Sturmian bounds for He₆H¹²⁺ as a piece of the triangular lattice

Nuclei 1–7, of charges 2, 2, 2, 1, 2, 2, 2, are fixed in the xy plane at (0,1), (0,3), (1,0), (1,2), (1,4), (2,1) and (2,3), with x in units of 0.75 and y in units of 0.75√3. An electron in ℝ³, at distances r₁, …, r₇ from them, has H = −½Δ − 2/r₁ − 2/r₂ − 2/r₃ − 1/r₄ − 2/r₅ − 2/r₆ − 2/r₇ in atomic units. We enclose its ground energy E.

Bounds are rounded outwards (lower ones down, upper ones up), and the ratios Mv/v up for E's lower bound and down for its upper one. Gaps and percentages of −E come from the printed bounds.

The point group D₂h makes the sites within {1,2,6,7} and {3,5} equivalent. The table gives the distances Rᵢⱼ, the potential of the other charges Zⱼ, and ⟨H⟩ (rounded up) in each nucleus's own 1s orbital. Distances, overlaps and matrices are shown rounded, but used unrounded.
site | to 1 | to 2 | to 3 | to 4 | to 5 | to 6 | to 7 | Σ Zⱼ/Rᵢⱼ | 1s energy
1 | 0 | 2.60 | 1.5 | 1.5 | 3.97 | 1.5 | 3 | 5.27 | −7.24
3 | 1.5 | 3.97 | 0 | 2.60 | 5.20 | 1.5 | 3.97 | 4.44 | −6.41
4 | 1.5 | 1.5 | 2.60 | 0 | 2.60 | 1.5 | 1.5 | 6.87 | −6.67
Site 1 gives E ≤ −7.24, and merging all 13 units of charge gives E ≥ −84.5.

In the inner product of −½Δ + k²/2, k/rᵢ = Σₙ Pᵢₙ/n, where Pᵢₙ projects on the n² Sturmians of shell n about site i (hydrogen orbitals, all with exponent k). So H ≥ −k²/2 exactly when K = Σ ZᵢPᵢₙ/n is at most k (Birman–Schwinger). Past shell N, replacing 1/n by 1/(N+1) raises K and gives a lower bound on E, while replacing it by 0 gives an upper bound. As Σₙ Pᵢₙ = 1, either leaves a finite matrix.

For N = 1, K ≤ 6.5 + ½Σ ZᵢPᵢ₁, and that sum's nonzero eigenvalues are those of Mᵢⱼ = S(Rᵢⱼ)Zⱼ, with the overlap S(R) = (1+kR)e^(−kR). For a positive v, the top one lies between the least and greatest (Mv)ᵢ/vᵢ (Collatz–Wielandt). At k = 7.6, S(1.5) = 0.00014 and the rest are under 0.0005. With v = 1 the greatest ratio is 2.001. So K ≤ 6.5 + 2.001/2 ≤ 7.6, and E ≥ −28.88.
For the upper bound, K ≥ Σ ZᵢPᵢ₁. At k = 2.5, S(1.5) = 0.112, S(2.60) = 0.011, S(3) = 0.0047, S(3.97) = 0.00054 and the rest are under 0.0005. Here are M, with its columns summed over equivalent sites, and a v:
M | 1,2,6,7 | 3,5 | 4 | v | Mv/v
1 | 2.255 | 0.224 | 0.112 | 5 | 2.502
3 | 0.449 | 2.000 | 0.011 | 4 | 2.569
4 | 0.894 | 0.045 | 1 | 3 | 2.549
So K reaches 2.502 ≥ 2.5, and E ≤ −3.125.

More shells, with k tuned, give these bounds in interval arithmetic. Only functions invariant under D₂h are needed, as the ground state is positive.
N | functions | tail 13/(N+1) | lower | upper | gap/(−E) | time
1 | 3 | 13/2 | −28.2 | −3.1 | 318% | 20 ms
2 | 9 | 13/3 | −16.1 | −4.2 | 151% | 10 ms
3 | 22 | 13/4 | −11.5 | −5.4 | 77% | 10 ms
4 | 41 | 13/5 | −9.58 | −6.14 | 44% | 20 ms
6 | 110 | 13/7 | −8.35 | −7.14 | 15% | 30 ms
8 | 230 | 13/9 | −8.05 | −7.60 | 5.7% | 70 ms
12 | 679 | 1 | −7.950 | −7.865 | 1.1% | 0.4 s
16 | 1500 | 13/17 | −7.933 | −7.897 | 0.46% | 2.4 s
17 | 1779 | 13/18 | −7.930 | −7.900 | 0.38% | 3.7 s
From N = 8 to 17 the gap falls like N^−3.6. The upper bound passes site 1's −7.24 by N = 8. An uncertified Ritz calculation in 355 Gaussians gives −7.919.

A cut only misprices the weight beyond it. Here, uncertified, are the N = 17 trial state's weights ⟨Pᵢₙ⟩ in percent, the Gaussians' ⟨1/rᵢ⟩ = −∂E/∂Zᵢ, and the same derivative of the N = 2 lower bound.
site | n=1 | 2 | 3 | 4 | 5 | 6 | n>6 | ⟨1/rᵢ⟩ | at N=2
1 | 13.1 | 13.2 | 14.2 | 13.0 | 10.4 | 11.6 | 24.5 | 0.829 | 2.51
3 | 2.2 | 4.9 | 11.5 | 16.3 | 11.8 | 6.0 | 47.3 | 0.500 | 2.49
4 | 9.5 | 17.5 | 26.3 | 26.6 | 12.9 | 2.0 | 5.2 | 0.876 | 1.88
So ⟨−½Δ⟩ ≈ −7.919 + 8×0.829 + 4×0.500 + 0.876 ≈ 1.6. Cutting only some sites from 12 shells to 2 drops the lower bound from −7.950 to −12.10 for {1,2,6,7} (53% of −E), −9.743 for {3,5} (23%) and −8.120 for {4} (2.2%).

Taking one nucleus away, with the others fixed, releases its repulsion less the rise in E:
removed | N | new E | repulsion lost | net energy released
1 | 9 | [−7.18, −6.90] | [10.547, 10.548] | [9.51, 9.83]
3 | 11 | [−7.352, −7.282] | [8.888, 8.889] | [8.24, 8.35]
4 | 15 | [−7.172, −7.120] | [6.872, 6.873] | [6.062, 6.145]
Losing nucleus 1 provably releases most among these.